A two-dimensional donor with Rashba and Dresselhaus couplings, in a Zeeman field

In effective atomic units, H = ½p² + 1.5σ_xp_y − ½σ_yp_x − 2σ_z − 1/r, with Pauli matrices σ. The Rashba and Dresselhaus constants are 1 and 0.5, with x along [110]. Enclose E, the lowest level with J_z = L_z + σ_z/2 ≡ −1/2 mod 2, in the 2D continuum.

Bounds, including intermediate ones, are rounded outwards (lower ones down, upper ones up). Gaps and percentages come from the printed numbers.

Without the attraction, H₀ has the lowest band ½p² − √((1.5p_y)² + (½p_x)² + 2²). At its minimum the spin makes an angle with the field whose cosine is 8/9, and the energy is E₀ = −1.5²/2 − 2²/4.5 = −145/72.

Absorbing the coupling into a matrix gauge field costs at most (0.25 + 2.25)/2, so the diamagnetic inequality gives E ≥ −2 − 1.25 − 2 = −5.25. Giving 0.29p² to the attraction puts its lowest level in this sector, n = 1/2, at −2/0.58. Then the band of H₀ − 0.29p² starts at −1.5²/0.84 − 0.42·2²/4.5 ≥ −3.052. Together, E ≥ −6.501. From above, the trial function e^(−λr) with n, m, spin = 1/2, 0, ↓ has ⟨H⟩ = 0.5λ² − 2λ + 2, and λ = 2 gives E ≤ 0.

To prove E ≥ ε, show that H − ε has no negative eigenvalue. For a share t of the kinetic energy, write H − ε = [t(p² + λ²)/2 − 1/r] + W. The bracket is diagonal in the Sturmians, which are Coulomb functions with the common exponent λ and ⟨1/r⟩ = 1. Its entries are tλn − 1, with n = radial nodes + |m| + ½, so only the first few are negative. If W ≥ 0, then W ≥ WP(PWP)⁻¹PW for any projector P (Aronszajn), and with P on a few Sturmians that leaves a finite matrix. For one function φ, with w = ⟨s, Wφ⟩ on each Sturmian s, the determinant changes sign, so that one negative eigenvalue is lifted, if ⟨φ, Wφ⟩ + Σw²/(tλn − 1) < 0. Sturmians left out of a table have w = 0.

Take t = 0.4, λ = 2.5 and ε = −3.66. Then the band of H₀ − 0.2p² starts at −1.5²/1.2 − 0.6·2²/4.5 = −289/120. That is at least ε + tλ²/2 = −2.41, so W ≥ 0. For the single Sturmian φ with n, m, spin = 1/2, 0, ↓,
  Wφ = [0.75/r + 0.535 + 1.5σ_xp_y − ½σ_yp_x − 2σ_z]φ.
The table has each operator's element between s and φ at λ = 1. By scaling, w is their sum with the weights 0.535/2.5 = 0.214, 1.5, −0.5 and −2/2.5 = −0.8, plus 0.75 for s = φ.
s (n, m, spin) | overlap | σ_xp_y | σ_yp_x | σ_z | w | tλn − 1 | w²/(tλn − 1)
1/2, 0, ↓ | 1/2 | 0 | 0 | −1/2 | 1.257 | −0.5 | −3.160
3/2, 0, ↓ | −1/2 | 0 | 0 | 1/2 | −0.5070 | 0.5 | 0.5141
3/2, 1, ↑ | 0 | √2/4 | √2/4 | 0 | 0.3536 | 0.5 | 0.2501
3/2, −1, ↑ | 0 | −√2/4 | √2/4 | 0 | −0.7071 | 0.5 | 1.000
The last column and ⟨φ, Wφ⟩ = 1.257 add up to −0.14 < 0. That lifts the bracket's only negative entry, so E ≥ −3.66.

A mixture φ = Σ c·s does better, at t = 0.31, λ = 2.5 and ε = −3.24. Then the band of H₀ − 0.155p² starts at −1.5²/1.38 − 0.69·2²/4.5 ≥ −2.24377. That covers ε + tλ²/2 = −2.27125. With ⟨X⟩ for ⟨s, Xφ⟩ at λ = 2.5,
  w = ⟨s, Wφ⟩ = 1.725·n·c + 0.115⟨1⟩ + 1.5⟨σ_xp_y⟩ − 0.5⟨σ_yp_x⟩ − 2⟨σ_z⟩.
s (n, m, spin) | c | ⟨1⟩ | ⟨σ_xp_y⟩ | ⟨σ_yp_x⟩ | ⟨σ_z⟩ | w | tλn − 1 | w²/(tλn − 1)
1/2, 0, ↓ | 20 | 3.600 | −3.889 | 1.768 | −3.600 | 18.15 | −0.6125 | −537.8
3/2, 0, ↓ | 2 | −2.800 | 0 | 0 | 2.800 | −0.7470 | 0.1625 | 3.434
3/2, 1, ↑ | −3 | −1.800 | 7.071 | 7.071 | −1.800 | 2.702 | 0.1625 | 44.93
3/2, −1, ↑ | 8 | 4.800 | −7.071 | 7.071 | 4.800 | −2.490 | 0.1625 | 38.15
5/2, 0, ↓ | 0 | −0.8000 | 3.889 | −1.768 | 0.8000 | 5.026 | 0.9375 | 26.94
5/2, 1, ↑ | 0 | 1.0392 | 1.2247 | 1.2247 | 1.0392 | −0.7342 | 0.9375 | 0.57
5/2, −1, ↑ | 0 | −2.7713 | −1.2247 | 1.2247 | −2.7713 | 2.775 | 0.9375 | 8.214
5/2, 2, ↓ | 0 | 0 | −2.598 | 2.598 | 0 | −5.196 | 0.9375 | 28.80
5/2, −2, ↓ | 0 | 0 | −6.928 | −6.928 | 0 | −6.928 | 0.9375 | 51.20
Here Σ cw = 333.5 and the last column sums to −335.6. Their total is negative, so E ≥ −3.24.

Now P takes all Sturmians with n ≤ N. The upper bound is Rayleigh–Ritz's in the same shells, with its own λ, and both are checked in interval arithmetic.
N | functions | λ | t | lower | upper | gap/binding | seconds, given λ
1/2 | 1 | 2.6 | 0.38 | −3.66 | 0.0 | 3.6 | 0.009
3/2 | 4 | 2.1 | 0.38 | −3.21 | −2.82 | 0.39 | 0.009
5/2 | 9 | 2.1 | 0.338 | −3.036 | −2.980 | 0.056 | 0.01
9/2 | 25 | 2.1 | 0.33 | −3.01875 | −3.0173 | 0.0014 | 0.01
13/2 | 49 | 2.1 | 0.33 | −3.0183433 | −3.018313 | 3.0e-5 | 0.01
19/2 | 100 | 2.1 | 0.33 | −3.01833514 | −3.01833502 | 1.2e-7 | 0.02
The binding energy obeys 1.00444613 ≤ E₀ − E ≤ 1.00444626, and relative gaps use its lower end. The earlier lower bounds fall short of the best upper one by 222% (diamagnetic inequality), 347% (shared kinetic energy), 64% (one-function projection) and 22% (mixture).

Perturbation theory from −2 adds 2 at first order, and −1.25 (|m| = 1) at second order. Its total, −1.25, is above the best upper bound by 176% of the binding energy.

Keeping only the lowest angular momenta, at N = 13/2 and the same λ, with t searched afresh:
max abs(m) | its weight in ψ at N = 19/2 (uncertified) | lower | upper
0 | 0.2644 | −3.48 | 0.0
1 | 0.6780 | −3.20 | −2.83
2 | 0.0379 | −3.034 | −2.987
3 | 0.0183 | −3.0232 | −3.0136
4 | 9.9e-4 | −3.01869 | −3.01758

The best Ritz function's moments (uncertified), with the first trial's in brackets, are ⟨1/r⟩ ≈ 2.20 (4.00), ⟨r⟩ ≈ 0.870 (0.500), ⟨σ_xp_y⟩ ≈ −1.45 (0), ⟨σ_yp_x⟩ ≈ 0.170 (0) and ⟨σ_z⟩ ≈ 0.394 (−1.00).

Varying a factor on the coupling:
factor | E₀ | binding at least | at most
0.3 | −2 | 0.2504 | 0.2505
0.7 | −2 | 0.4928 | 0.4929
1 | −145/72 | 1.0044 | 1.0045
1.4 | −2.659 | 1.4794 | 1.4795

The sector's lowest level of H + gσ_z is concave in g, and its slope is the mean ⟨σ_z⟩. So the chords between lower bounds at ±g and E ≤ −3.01833502 enclose that mean.
g | lower at g | lower at −g | mean ≥ | ≤
0.6 | −2.86911499 | −3.32944570 | 0.24 | 0.52
0.06 | −2.99555101 | −3.04276019 | 0.379 | 0.408
0.006 | −3.01598228 | −3.02070441 | 0.3921 | 0.3949